Two-sided Dirac bounds for a quark with scalar confinement

In the continuum in three dimensions (ħ = c = 1, unit mass), the radial Dirac equations are G′ + κG/r = (1 + S + E − V)F and F′ − κF/r = (1 + S − E + V)G, with V = −0.3/r and S = 0.05 ln(1 + r). The less singular solution is taken at r = 0. Bound the lowest level above −1 for κ = −1, κ = −2 and κ = 1. Errors are relative to E.

Bounds are rounded outwards (lower ones down, upper ones up). Errors come from the printed numbers.

Eliminating F shows that Q = ∫[(G′ + κG/r)²/(1 + S + E − V) + (1 + S − E + V)G²] dr vanishes on an eigenfunction. Its denominator is positive for E > −1, as V ≤ S. Completing the square with any guess y(r) for −F/G gives Q ≥ ∫(1 + y²)(L − E)G² dr, where L = V + ((1 + S)(1 − y²) + y′ − 2κy/r)/(1 + y²). So E ≥ inf L. Since Q falls as E rises, any G with Q < 0 at a trial energy puts a level below it (Talman's minimax). Averages are taken in G². From a simple start, and with coefficients from convex optimization, each step adds the term that does best and can be rounded and proved in interval arithmetic, with near ties going to the shorter formula. A few of the others, picked by rank, are compared with it, using unrounded and uncertified optima. The tables give L at a few radii, the lower bound's error, and the time to round and prove it. Errors are measured from the middle of a validated node count's interval.

Take κ = −1.
1. With y = 0.2, L = V + (0.96(1 + S) + 0.4/r)/1.04 ≥ 1.0147, tightest at r ≈ 2.5.
2. Adding r/(5 + r) removes 98% of the error. That gain would be 97% as large with e^(−0.2r) and 54% with r/(0.25 + r²). With y = 0.1553 + 0.1042r/(5 + r), y′ + 2y/r = 0.3106/r + 0.1042(15 + 2r)/(5 + r)² and L ≥ 1.02411, tightest at r ≈ 0.90 and 3.8.
3. Adding r/(25 + r²) removes 54% of the error. That gain would be 76% as large with r e^(−0.2r) and 6.0% with r/(2 + r). With y = 0.1555 + 0.113r/(5 + r) − 0.0372r/(25 + r²), y′ + 2y/r = 0.311/r + 0.113(15 + 2r)/(5 + r)² − 0.0372(75 + r²)/(25 + r²)² and L ≥ 1.02424, tightest at r ≈ 1.4 and 5.2.
A node count gives 1.024350 < E < 1.024351.
step | L(0.5) | L(1.6) | L(3.1) | L(5.3) | L(9) | error | time
1 | 1.1110 | 1.0201 | 1.0155 | 1.0240 | 1.0388 | 0.94% | 20 ms
2 | 1.02477 | 1.02427 | 1.02415 | 1.02433 | 1.02639 | 0.023% | 80 ms
3 | 1.02559 | 1.02426 | 1.02429 | 1.02425 | 1.02485 | 0.011% | 0.2 s
G = r e^(−0.43r) has ⟨V + S⟩ ≈ −0.0586912 and ⟨0.43²/(2.02461 + S − V)⟩ ≈ 0.0832913, whose sum is below 0.02461, so E ≤ 1.02461 (0.025%). The Schrödinger equation gives about 1.03243, rest mass included, which these bounds exclude even without the node count.

Take κ = −2.
1. With y = 0.14, L = V + (0.9804(1 + S) + 0.56/r)/1.0196 ≥ 1.0966, tightest at r ≈ 6.0.
2. Adding 1/(10 + r) removes 98% of the error. That gain would be 97% as large with e^(−0.1r). With y = 0.2225 − 1.382/(10 + r), y′ + 4y/r = 0.89/r − 1.382(40 + 3r)/(r(10 + r)²) and L ≥ 1.10171, tightest at r ≈ 3.6 and 9.1.
A node count gives 1.1018024 < E < 1.1018025.
step | L(2) | L(4.5) | L(7.2) | L(11) | L(20) | error | time
1 | 1.1390 | 1.0989 | 1.0973 | 1.1037 | 1.1204 | 0.47% | 20 ms
2 | 1.102611 | 1.101744 | 1.101747 | 1.101762 | 1.10337 | 0.0084% | 0.1 s
G = r² e^(−0.32r) has ⟨V + S⟩ ≈ 0.0569019 and ⟨0.32²/(2.10231 + S − V)⟩ ≈ 0.0454074, whose sum is below 0.10231, so E ≤ 1.10231 (0.046%). G = r^2.36 e^(−0.377r) has ⟨V + S⟩ ≈ 0.05619018 and ⟨(0.36/r − 0.377)²/(2.1019 + S − V)⟩ ≈ 0.04570351, whose sum is below 0.1019, so E ≤ 1.1019 (0.0089%).

Take κ = 1.
1. With y = −0.2, L = V + (0.96(1 + S) + 0.4/r)/1.04 ≥ 1.014, tightest at r ≈ 2.5.
2. Adding 1/(1 + r) removes 97% of the error. That gain would be 95% as large with r/(0.2 + r). With y = 0.204 − 1.94/(1 + r), y′ − 2y/r = −0.408/r + 1.94(2 + 3r)/(r(1 + r)²) and L ≥ 1.0985, tightest at r ≈ 3.4 and 10.
3. Adding r/(4 + r²) removes 73% of the error. That gain would be 92% as large with r/√(1 + r²). With y = 0.201 − 2.42/(1 + r) + 0.432r/(4 + r²), y′ − 2y/r = −0.402/r + 2.42(2 + 3r)/(r(1 + r)²) − 0.432(4 + 3r²)/(4 + r²)² and L ≥ 1.10024, tightest at r ≈ 7.9.
A node count gives 1.100894 < E < 1.100895.
step | L(2) | L(4.2) | L(6.9) | L(10) | L(20) | error | time
1 | 1.016 | 1.019 | 1.031 | 1.042 | 1.068 | 7.9% | 20 ms
2 | 1.1096 | 1.0989 | 1.0991 | 1.0987 | 1.1022 | 0.22% | 0.1 s
3 | 1.10050 | 1.10041 | 1.10027 | 1.10041 | 1.10487 | 0.059% | 0.2 s
G = r² e^(−0.33r) has ⟨V + S⟩ ≈ 0.0540712 and ⟨(3/r − 0.33)²/(2.10123 + S − V)⟩ ≈ 0.0471500, whose sum is below 0.10123, so E ≤ 1.10123 (0.030%). G = r^2.23 e^(−0.366r) has ⟨V + S⟩ ≈ 0.0539856 and ⟨(3.23/r − 0.366)²/(2.10106 + S − V)⟩ ≈ 0.0470705, whose sum is below 0.10106, so E ≤ 1.10106 (0.015%).

Without the node counts, the best bounds above put E(−2) − E(−1) between 0.07710 and 0.07766, and E(1) − E(−2) between −0.0017 and −0.0006, which fixes the sign of this spin–orbit splitting.